Do the charges −1, −1.1 and 3/2 bind at masses 1, 0.9 and 0.1?

In the 3D continuum (ħ = 1), three particles with masses 1, 0.9 and 0.1 and charges −1, −1.1 and 3/2 have
H = p₁²/2 + 5p₂²/9 + 5p₃² + 1.1/r₁₂ − 3/(2r₁₃) − 1.65/r₂₃.
E is the bottom of the spectrum at zero total momentum.

Final and intermediate bounds are rounded outwards (lower ones down, upper ones up), with their coefficients rounded in the safe direction. Percentages come from the printed numbers.

1. The threshold. The atom 13 has reduced mass 1/11 and energy −9/88 and the atom 23 has reduced mass 0.09 and energy −0.1225125, so binding means E < −0.1225125. Far away, particle 1 feels −0.4/r, which guarantees some binding but not how much.

2. One exponential. Any state's mean energy bounds E from above. Put r₁₂ = x + y, r₁₃ = x + z, r₂₃ = y + z, with volume r₁₂r₁₃r₂₃ dx dy dz. For the weight exp(−αx − βy − γz), let Π = αβγ. In units of 1/Π³, the overlap (the integral of 1) is 2(α + β + γ)(αβ + αγ + βγ) − 4Π, and the integral of 1/r₁₂ is 2α²β² + (α + β + γ)Π. By parts, ψ = e^(−F) has ⟨p²⟩ = ⟨∇²F⟩/2. Between two exponentials with exponents a, b and a′, b′ at a particle, its p² gives (a + b)(a′ + b′) − (ab′ + a′b)(1 − cos θ), with θ the angle there, and the integral of 1 − cos θ₁ is 4α²(β + γ). Take ψ = exp(−r₁₂/2 − 3r₁₃/2 − 2r₂₃).
ψ² has (α, β, γ) = (4, 5, 7), Π = 140 and overlap 2·16·83 − 4·140 = 2096. 1/r₁₂ gives 2·20² + 2240 = 3040, 1/r₁₃ gives 2·28² + 2240 = 3808 and 1/r₂₃ gives 2·35² + 2240 = 4690.
Then p₁² gives (1/2)·3040 + (3/2)·3808 = 7232, p₂² gives (1/2)·3040 + 2·4690 = 10900 and p₃² gives (3/2)·3808 + 2·4690 = 15092. The kinetic energy is (1/2)·7232 + (5/9)·10900 + 5·15092 = 766184/9 and the net attraction is −1.1·3040 + (3/2)·3808 + 1.65·4690 = 20213/2.
Multiplying the exponents by λ gives ⟨H⟩ ≤ 40.6163λ² − 4.82180λ. At λ ≈ 0.05936, E ≤ −4.82180²/(4·40.6163) ≤ −0.14310. That is 16.8% below −0.1225125.

3. Two exponentials. Take ψ = φ + 0.8χ, with φ = exp(−r₁₂ − 6r₁₃ − 3r₂₃) and χ = exp(−2r₁₂ − r₁₃ − 7r₂₃).
φ² has (α, β, γ) = (14, 8, 18), Π = 2016 and overlap 2·40·508 − 4·2016 = 32576. 1/r₁₂ gives 2·112² + 80640 = 105728, 1/r₁₃ gives 2·252² + 80640 = 207648 and 1/r₂₃ gives 2·144² + 80640 = 122112.
Then p₁² gives 105728 + 6·207648 = 1351616, p₂² gives 105728 + 3·122112 = 472064 and p₃² gives 6·207648 + 3·122112 = 1612224. The kinetic energy is (1/2)·1351616 + (5/9)·472064 + 5·1612224 = 80992672/9 and the net attraction is −1.1·105728 + (3/2)·207648 + 1.65·122112 = 396656.
φχ has (α, β, γ) = (10, 13, 17), Π = 2210 and overlap 2·40·521 − 4·2210 = 32840. 1/r₁₂ gives 2·130² + 88400 = 122200, 1/r₁₃ gives 2·170² + 88400 = 146200 and 1/r₂₃ gives 2·221² + 88400 = 186082. The three 1 − cos θ give 12000, 18252 and 26588.
Then p₁² gives 21·32840 − 13·12000 = 533640, p₂² gives 36·32840 − 13·18252 = 944964 and p₃² gives 72·32840 − 45·26588 = 1168020. The kinetic energy is (1/2)·533640 + (5/9)·944964 + 5·1168020 = 6631900 and the net attraction is −1.1·122200 + (3/2)·146200 + 1.65·186082 = 391915.3.
χ² has (α, β, γ) = (6, 18, 16), Π = 1728 and overlap 2·40·492 − 4·1728 = 32448. 1/r₁₂ gives 2·108² + 69120 = 92448, 1/r₁₃ gives 2·96² + 69120 = 87552 and 1/r₂₃ gives 2·288² + 69120 = 235008.
Then p₁² gives 2·92448 + 87552 = 272448, p₂² gives 2·92448 + 7·235008 = 1829952 and p₃² gives 87552 + 7·235008 = 1732608. The kinetic energy is (1/2)·272448 + (5/9)·1829952 + 5·1732608 = 9815904 and the net attraction is −1.1·92448 + (3/2)·87552 + 1.65·235008 = 417398.4.
Relative to φ², the other two have the weights 1.6·(1008/1105)³ ≈ 1.214548 and 0.64·(7/6)³ = 686/675. The sums are about 105438.5 for the norm, 27029810 for the kinetic energy and 1296856 for the attraction.
Multiplying the exponents by λ gives ⟨H⟩ ≤ 256.357λ² − 12.2996λ. At λ ≈ 0.02399, E ≤ −12.2996²/(4·256.357) ≤ −0.14752.

Result: E ≤ −0.14752. The system is bound by at least 0.14752 − 0.1225125 ≥ 0.02500, or about 20.4% of the atom's binding energy. A large basis gives −0.15662 (uncertified), so the proof finds about 73% of the binding.
Step 3's state has ⟨1/r₁₂⟩ ≤ 0.0793, ⟨1/r₁₃⟩ ≈ 0.108 and ⟨1/r₂₃⟩ ≈ 0.134. So it stays below −0.1225125 while the coefficient of 1/r₁₂ is under 1.1 + 0.02500/0.0793 ≥ 1.41.

Second case. Three particles with masses 1, 0.9 and 0.1 and charges −1, −1.2 and 3/2 have
H = p₁²/2 + 5p₂²/9 + 5p₃² + 1.2/r₁₂ − 3/(2r₁₃) − 1.8/r₂₃.

1. The threshold. The atom 13 has reduced mass 1/11 and energy −9/88 and the atom 23 has reduced mass 0.09 and energy −0.1458, so binding means E < −0.1458. Far away, particle 1 feels −0.3/r, which guarantees some binding but not how much.

2. One exponential. Take ψ = exp(−r₁₂/2 − r₁₃ − 5r₂₃/2).
ψ² has (α, β, γ) = (3, 6, 7), Π = 126 and overlap 2·16·81 − 4·126 = 2088. 1/r₁₂ gives 2·18² + 2016 = 2664, 1/r₁₃ gives 2·21² + 2016 = 2898 and 1/r₂₃ gives 2·42² + 2016 = 5544.
Then p₁² gives (1/2)·2664 + 2898 = 4230, p₂² gives (1/2)·2664 + (5/2)·5544 = 15192 and p₃² gives 2898 + (5/2)·5544 = 16758. The kinetic energy is (1/2)·4230 + (5/9)·15192 + 5·16758 = 94345 and the net attraction is −1.2·2664 + (3/2)·2898 + 1.8·5544 = 11129.4.
Multiplying the exponents by λ gives ⟨H⟩ ≤ 45.1844λ² − 5.33017λ. At λ ≈ 0.05898, E ≤ −5.33017²/(4·45.1844) ≤ −0.15719. That is 7.8% below −0.1458.

3. Two exponentials. Take ψ = φ + 0.8χ, with φ = exp(−r₁₂ − r₁₃ − 5r₂₃) and χ = exp(−r₁₂ − 5r₁₃ − 2r₂₃).
φ² has (α, β, γ) = (4, 12, 12), Π = 576 and overlap 2·28·240 − 4·576 = 11136. 1/r₁₂ gives 2·48² + 16128 = 20736, 1/r₁₃ gives 2·48² + 16128 = 20736 and 1/r₂₃ gives 2·144² + 16128 = 57600.
Then p₁² gives 20736 + 20736 = 41472, p₂² gives 20736 + 5·57600 = 308736 and p₃² gives 20736 + 5·57600 = 308736. The kinetic energy is (1/2)·41472 + (5/9)·308736 + 5·308736 = 1735936 and the net attraction is −1.2·20736 + (3/2)·20736 + 1.8·57600 = 109900.8.
φχ has (α, β, γ) = (8, 9, 13), Π = 936 and overlap 2·30·293 − 4·936 = 13836. 1/r₁₂ gives 2·72² + 28080 = 38448, 1/r₁₃ gives 2·104² + 28080 = 49712 and 1/r₂₃ gives 2·117² + 28080 = 55458. The three 1 − cos θ give 5632, 6804 and 11492.
Then p₁² gives 12·13836 − 6·5632 = 132240, p₂² gives 18·13836 − 7·6804 = 201420 and p₃² gives 42·13836 − 27·11492 = 270828. The kinetic energy is (1/2)·132240 + (5/9)·201420 + 5·270828 = 1532160 and the net attraction is −1.2·38448 + (3/2)·49712 + 1.8·55458 = 128254.8.
χ² has (α, β, γ) = (12, 6, 14), Π = 1008 and overlap 2·32·324 − 4·1008 = 16704. 1/r₁₂ gives 2·72² + 32256 = 42624, 1/r₁₃ gives 2·168² + 32256 = 88704 and 1/r₂₃ gives 2·84² + 32256 = 46368.
Then p₁² gives 42624 + 5·88704 = 486144, p₂² gives 42624 + 2·46368 = 135360 and p₃² gives 5·88704 + 2·46368 = 536256. The kinetic energy is (1/2)·486144 + (5/9)·135360 + 5·536256 = 2999552 and the net attraction is −1.2·42624 + (3/2)·88704 + 1.8·46368 = 165369.6.
Relative to φ², the other two have the weights 1.6·(8/13)³ ≈ 0.3728721 and 0.64·(4/7)³ ≈ 0.1194169. The sums are about 18289.80 for the norm, 2665433 for the kinetic energy and 177471.4 for the attraction.
Multiplying the exponents by λ gives ⟨H⟩ ≤ 145.734λ² − 9.70329λ. At λ ≈ 0.03329, E ≤ −9.70329²/(4·145.734) ≤ −0.16151.

Result: E ≤ −0.16151. The system is bound by at least 0.16151 − 0.1458 = 0.01571, or about 10.8% of the atom's binding energy. A large basis gives −0.17011 (uncertified), so the proof finds about 65% of the binding.
Step 3's state has ⟨1/r₁₂⟩ ≤ 0.0732, ⟨1/r₁₃⟩ ≈ 0.0908 and ⟨1/r₂₃⟩ ≈ 0.153. So it stays below −0.1458 while the coefficient of 1/r₁₂ is under 1.2 + 0.01571/0.0732 ≥ 1.41.